Ising model on the strained kagome lattice, with J₁, J₂, J₃, W and h

The infinite strained kagome lattice has sites (1,−1), (1,1) of type A and (2,0) of type B, repeated with periods (4,0) and (2,2), with metric R² = x² + 4y². Each site has a spin σ = ±1, and H = Σ J σᵢσⱼ + Σ W σᵢσⱼσₖ − Σ h σᵢ, counting each pair once, with couplings labelled by symmetry class. W acts on every image of the triangle (−1,1), (1,1), (0,2) (2/3 per site).

class | R² | example | pairs per site
1 | 4 | (−1,1) to (1,1), A–A | 2/3
2 | 5 | (1,1) to (2,0), A–B | 4/3
3 | 13 | (1,1) to (−2,0), A–B | 4/3

Bound the ground-state energy per site, E₀, for (J₁, J₂, J₃, W, h) = (3, −2, 1, 1, 1), (8, −1, −4, −2, 1) and (8, 1, 1, 2, 1).

With spatial averages M = ⟨σ⟩, C = ⟨σᵢσⱼ⟩ and T = ⟨σᵢσⱼσₖ⟩, the energy per site is E = (2/3)J₁C₁ + (4/3)J₂C₂ + (4/3)J₃C₃ + (2/3)WT − (2/3)hM_A − (1/3)hM_B. An inequality that holds in every state of a small cluster can be averaged over all the cluster's symmetry images. That makes it a linear constraint on these moments in any configuration, periodic or not. Below, a, b, c, … are the values on a cluster's sites, in order, and brackets give the classes of their pairs. Each step adds a constraint that the last optimum violates, and minimizes E again. The steps were picked from a wider search, with the final certificate known.

For (3, −2, 1, 1, 1), E = −(2/3)M_A − (1/3)M_B + 2C₁ − (8/3)C₂ + (4/3)C₃ + (2/3)T. Term by term, E ≥ −23/3 at the moments (M_A, M_B, C₁, C₂, C₃, T) = (1, 1, −1, 1, −1, −1).
On the pair a (−2,0), b (1,1) [types BA; in class 3], L₁ = ⟨(1−a)(1−b)⟩ = 1 − M_A − M_B + C₃ ≥ 0. It was −2 at the last optimum; now linear programming gives E ≥ −7 at (1, −1, −1, 1, −1, −1).
On (−1,1), (1,1) [types AA; in class 1], L₂ = ⟨(1−a)(1−b)⟩ = 1 − 2M_A + C₁ ≥ 0. It was −2; now E ≥ −20/3 at (0, 0, −1, 1, −1, −1).
On the triangle a (−1,1), b (1,1), c (0,2) [types AAB; ab in class 1; ac, bc in 2], ⟨(a+b−c)²⟩ = 3 + 2C₁ − 4C₂ ≥ 1, as the sum is odd, so L₃ = 1 + C₁ − 2C₂ ≥ 0. It was −2; now E ≥ −4 at (0, 0, −1, 0, −1, −1).
On (2,0), (−1,1), (1,1) [types BAA; bc in 1; ac in 2; ab in 3], (a+b+c)² ≥ 1 gives L₄ = 1 + C₁ + C₂ + C₃ ≥ 0. It was −1; now E ≥ −11/3 at (1/3, −1/3, −1/3, 1/3, −1, −1).
On (−1,1), (1,1), (0,2) [types AAB; ab in 1; ac, bc in 2; abc in T], L₅ = ⟨(1−a)(1−b)(1+c)⟩ = 1 − 2M_A + M_B + C₁ − 2C₂ + T ≥ 0. It was −2; now E ≥ −31/9 at (−1/3, 1/3, −1/3, 1/3, −1, −1).
The certificate is E + 31/9 = (4/9)L₁ + (13/9)L₃ + (4/9)L₄ + (1/9)L₅ + (4/9)(1 + C₃) + (5/9)(1 + T), in which no term is negative. From above, a search of periodic cells suggests σ = +1 only where x ≡ 0, 1, 2 mod 6 (9-site cell). Per cell 4 of 6, 4 of 12 and 12 of 12 pairs are antiparallel, which matches the optimum, so E₀ = −31/9.
Relative to the ordering energy (a uniformly random configuration’s energy minus this one’s), 31/9, the gap went 123%, 103%, 94%, 16%, 6.5%, 0, and dropping one constraint reopens it to 13% (L₁), 84% (L₃), 13% (L₄) or 6.5% (L₅). For general couplings the multipliers are 4h/9 on L₁, (2J₁ − 4J₂ − h)/9 on L₃, (4J₁ + 4J₂)/9 on L₄, h/9 on L₅, (12J₃ − 4J₁ − 4J₂ − 4h)/9 on (1 + C₃) and (6W − h)/9 on (1 + T). Varying h alone, the proof holds for 0 ≤ h ≤ 2. Above 2 the structure is beaten by σ = −1 only where x − y ≡ 0 mod 4 (3-site cell), with moments (0, 1, −1, 0, 0, −1).

For (8, −1, −4, −2, 1), E = −(2/3)M_A − (1/3)M_B + (16/3)C₁ − (4/3)C₂ − (16/3)C₃ − (4/3)T. With L₁ to L₅, E ≥ −37/3 at (0, 1, −1, 0, 1, 1).
On the sites of L₁, L₆ = ⟨(1−a)(1+b)⟩ = 1 + M_A − M_B − C₃ ≥ 0. It was −1; now E ≥ −12 at (0, 0, −1, 0, 1, 1).
On the sites of L₄, (b+c−a)² ≥ 1 gives L₇ = 1 + C₁ − C₂ − C₃ ≥ 0. It was −1; now E ≥ −32/3 at (0, 0, −1, −1, 1, 1).
On the sites of L₃, (a+b+c)² ≥ 1 gives L₈ = 1 + C₁ + 2C₂ ≥ 0. It was −2; now E ≥ −25/3 at (1/3, 1/3, −1/3, −1/3, 1, 1).
On the sites of L₅, L₉ = ⟨(1−a)(1−b)(1−c)⟩ = 1 − 2M_A − M_B + C₁ + 2C₂ − T ≥ 0. It was −2; now E ≥ −23/3 at (0, −1, −1/3, −1/3, 1, 1).
The certificate is E + 23/3 = 4L₇ + L₈ + (1/3)L₉ + (4/3)(1 − C₃) + (1 − T). Take σ = +1 only where x ≡ 0 mod 3 (9-site cell). Per cell 4 of 6, 8 of 12 and 0 of 12 pairs are antiparallel, and the moments are (−1/3, −1/3, −1/3, −1/3, 1, 1), so E₀ = −23/3.
Relative to the ordering energy, 23/3, the gap went 61%, 57%, 39%, 8.7%, 0, and dropping one constraint reopens it to 52% (L₇), 26% (L₈) or 8.7% (L₉). The simpler choice of σ = +1 only where x − y ≡ 0 mod 4 (3-site cell) has moments (0, −1, −1, 0, 0, 1), so the certificate's nonzero term is 1 − C₃ = 1, and it lies (4/3)·1 = 4/3 above the lower bound.

For (8, 1, 1, 2, 1), E = −(2/3)M_A − (1/3)M_B + (16/3)C₁ + (4/3)C₂ + (4/3)C₃ + (4/3)T. With L₁ to L₉, E ≥ −7 at (0, 1, −1, 0, 0, −1).
The certificate is E + 7 = (1/3)L₂ + (4/3)L₄ + (1/3)(1 − M_B) + (11/3)(1 + C₁) + (4/3)(1 + T). Take σ = −1 only where x − y ≡ 0 mod 4 (3-site cell). Per cell 2 of 2, 2 of 4 and 2 of 4 pairs are antiparallel, which matches the optimum, so E₀ = −7.
Relative to the ordering energy, 7, dropping one constraint reopens the gap to 13% (L₄). Dropping just L₂ costs nothing. For general couplings the multipliers are h/3 on L₂, 4J₃/3 on L₄, (2J₂ − 2J₃)/3 on L₈, h/3 on (1 − M_B), (2J₁ − 2J₂ − 2J₃ − h)/3 on (1 + C₁) and 2W/3 on (1 + T). Varying h alone, the proof holds for 0 ≤ h ≤ 12.

The searches whose results were kept took 0.04 s, with candidate clusters and inequalities already listed.